The 6dσ level of FH⁹⁺ at R = 4 bohr

An electron in ℝ³ has H = −½Δ − 9/r_A − 1/r_B in atomic units, with A and B fixed 4 apart. In ξ = (r_A+r_B)/4 and η = (r_B−r_A)/4, 6dσ has axial angular momentum m = 0, 3 nodes in ξ and 2 nodes in η. We enclose the 6dσ eigenvalue E.

Bounds are rounded outwards (lower ones down, upper ones up). Gaps and percentages come from the printed numbers, unless stated otherwise.

At R = 0 the level is the 6d state of charge 10, at −25/18. 4sσ, 5pσ and 6dσ never cross, so at large R they end at −81/32 (n = 4 on A), −81/50 (n = 5 on A) and −9/8 (n = 6 on A), 6dσ with parabolic numbers n₁ = 3, n₂ = 2.

With E = −(1/8)p², 2r_Ar_B(H−E) splits into
X = −∂(ξ²−1)∂ + p²(ξ²−1) − 40ξ on ξ > 1 and Y = −∂(1−η²)∂ + p²(1−η²) − 32η on |η| < 1.
Let α be X's fourth eigenvalue, and β Y's third. Both grow with p, and they cancel at the p of 6dσ. So any p and λ with α ≥ λ ≥ −β prove E ≥ −(1/8)p², and the reverse inequalities prove the reverse.

For a lower bound take p = 3.23 and λ = −11, and put ν = 40/2p = 2000/323 and x = 6.46(ξ−1). Expand in Laguerre functions, f = e^(−x/2) Σ cₖLₖ(x). X is the diagonal 12.92(k+1/2) − ν(ν−1) − 40, plus D†D with D = x d/dx + x/2 − 1677/323. D†D is a sum of squares that link neighbouring k. Dropping the squares that reach k ≥ 6 can only lower X + 11. It leaves a diagonal tail ≥ 22.8 and this form, exact in the proof and rounded here:
−54.69c₀² − 41.77c₁² − 28.85c₂² − 15.93c₃² − 3.008c₄² + 9.912c₅² + (5.192c₀ + c₁)² + (4.192c₁ + 2c₂)² + (3.192c₂ + 3c₃)² + (2.192c₃ + 4c₄)² + (1.192c₄ + 5c₅)².
Gaussian elimination, here and below on the exact form, gives the pivots −27.7 (c₀), −22.2 (c₁), −11.5 (c₂), 5.85 (c₃), 1.28 (c₄), 7.08 (c₅). Each negative one counts an eigenvalue under λ, and with 3 negative pivots, α ≥ −11.

On series Σ (2l+1)uₗPₗ(η) of Legendre polynomials, Y − 11 has the form Σ [(2l+1)(l²+l−43)uₗ² + 32(l+1)(uₗ−uₗ₊₁)² + 10.4329(l+1)(l+2)(uₗ−uₗ₊₂)²/(2l+3)]. Dropping the squares that reach l ≥ 10 leaves a tail ≥ 67 and this symmetric 10×10 band matrix:
l | diagonal | to l+1 | to l+2 | pivot
0 | −4.045 | −32 | −6.955 | −4.04
1 | −14.48 | −64 | −12.52 | 239
2 | −0.1598 | −96 | −17.88 | 11.5
3 | 42.70 | −128 | −23.18 | −770
4 | 127.3 | −160 | −28.45 | 200
5 | 265.9 | −192 | −33.71 | 152
6 | 470.4 | −224 | −38.95 | 166
7 | 752.9 | −256 | −44.19 | 301
8 | 1076 | −288 | – | 728
9 | 1225 | – | – | 1065
With 2 negative pivots, β ≥ 11 and E ≥ −(1/8)(3.23)² ≥ −1.305.

For an upper bound keep every square, but set the coefficients with k ≥ 6 or l ≥ 10 to zero, which can only raise α and β. At p = 3.2, λ = −11.5 and ν = 25/4, X + 11.5 gives
−54.91c₀² − 42.11c₁² − 29.31c₂² − 16.51c₃² − 3.713c₄² + 9.088c₅² + (5.25c₀ + c₁)² + (4.25c₁ + 2c₂)² + (3.25c₂ + 3c₃)² + (2.25c₃ + 4c₄)² + (1.25c₄ + 5c₅)² + (0.25c₅)²,
with pivots −27.4 (c₀), −22.0 (c₁), −11.5 (c₂), 5.84 (c₃), −0.0286 (c₄), 1401 (c₅), so α < −11.5. Y − 11.5 gives Σ [(2l+1)(l²+l−43.5)uₗ² + 32(l+1)(uₗ−uₗ₊₁)² + 10.24(l+1)(l+2)(uₗ−uₗ₊₂)²/(2l+3)]:
l | diagonal | to l+1 | to l+2 | pivot
0 | −4.673 | −32 | −6.827 | −4.67
1 | −16.21 | −64 | −12.29 | 203
2 | −3.119 | −96 | −17.55 | 5.39
3 | 38.54 | −128 | −22.76 | −1711
4 | 122.0 | −160 | −27.93 | 180
5 | 259.3 | −192 | −33.08 | 128
6 | 462.7 | −224 | −38.23 | 93.8
7 | 744.0 | −256 | −43.37 | −100
8 | 1115 | −288 | – | 2470
9 | 1589 | – | – | 1601
With 3 negative pivots, β < 11.5 and E < −1.280.

Keeping N Laguerre and L Legendre terms, and tuning p, gives these bounds on E. The spreads are the distances between the two bounds on α, and on β, at the true p.
N | L | α spread | β spread | lower | upper | gap/(−E) | time
0 | 0 | – | – | −3.68 | none | – | 5 ms
5 | 4 | 0.3 | 31 | −1.87 | −0.95 | 71% | 7 ms
5 | 6 | 0.3 | 6 | −1.38 | −1.21 | 13% | 7 ms
5 | 8 | 0.3 | 0.9 | −1.315 | −1.282 | 2.6% | 7 ms
6 | 10 | 0.0003 | 0.01 | −1.29235 | −1.29198 | 0.029% | 8 ms
6 | 12 | 0.0003 | 5×10⁻⁵ | −1.2920258 | −1.2920164 | 0.00073% | 9 ms
8 | 14 | 4×10⁻⁸ | 8×10⁻⁸ | −1.2920213792 | −1.2920213759 | 2.6×10⁻⁷% | 8 ms
The first row, with no squares, solves 14p + 20/p − 400/p² = 66. With long cuts but one whole group of squares omitted, the bound is −2.33 without 32(1−η) (80% too low), −1.67 without D†D (29% too low) and −1.54 without p²(1−η²) (19% too low).

Uncertified, the eigenfunctions of X and Y for 6dσ have ⟨ξ⟩ = 2.025, ⟨ξ²⟩ = 5.037, ⟨η⟩ = 0.406 and ⟨η²⟩ = 0.307. So ⟨1/r_A⟩ = (1/2)(2.025 + 0.406)/(5.037 − 0.307) = 0.257, ⟨1/r_B⟩ = (1/2)(2.025 − 0.406)/(5.037 − 0.307) = 0.171. Their unrounded values give ⟨−½Δ⟩ = 1.19 and, by the virial theorem, dE/dR = 0.025.

Going through the components of 6d, cuts that reach a gap of 0.01% before rounding give:
level | ξ, η nodes | p | N | L | E
6dσ | 3, 2 | 3.2 | 6 | 11 | [−1.2921, −1.2920]
6dπ | 3, 1 | 3.2 | 6 | 9 | [−1.2738, −1.2736]
6dδ | 3, 0 | 3.2 | 6 | 8 | [−1.2599, −1.2597]
This proves 6dσ < 6dπ < 6dδ.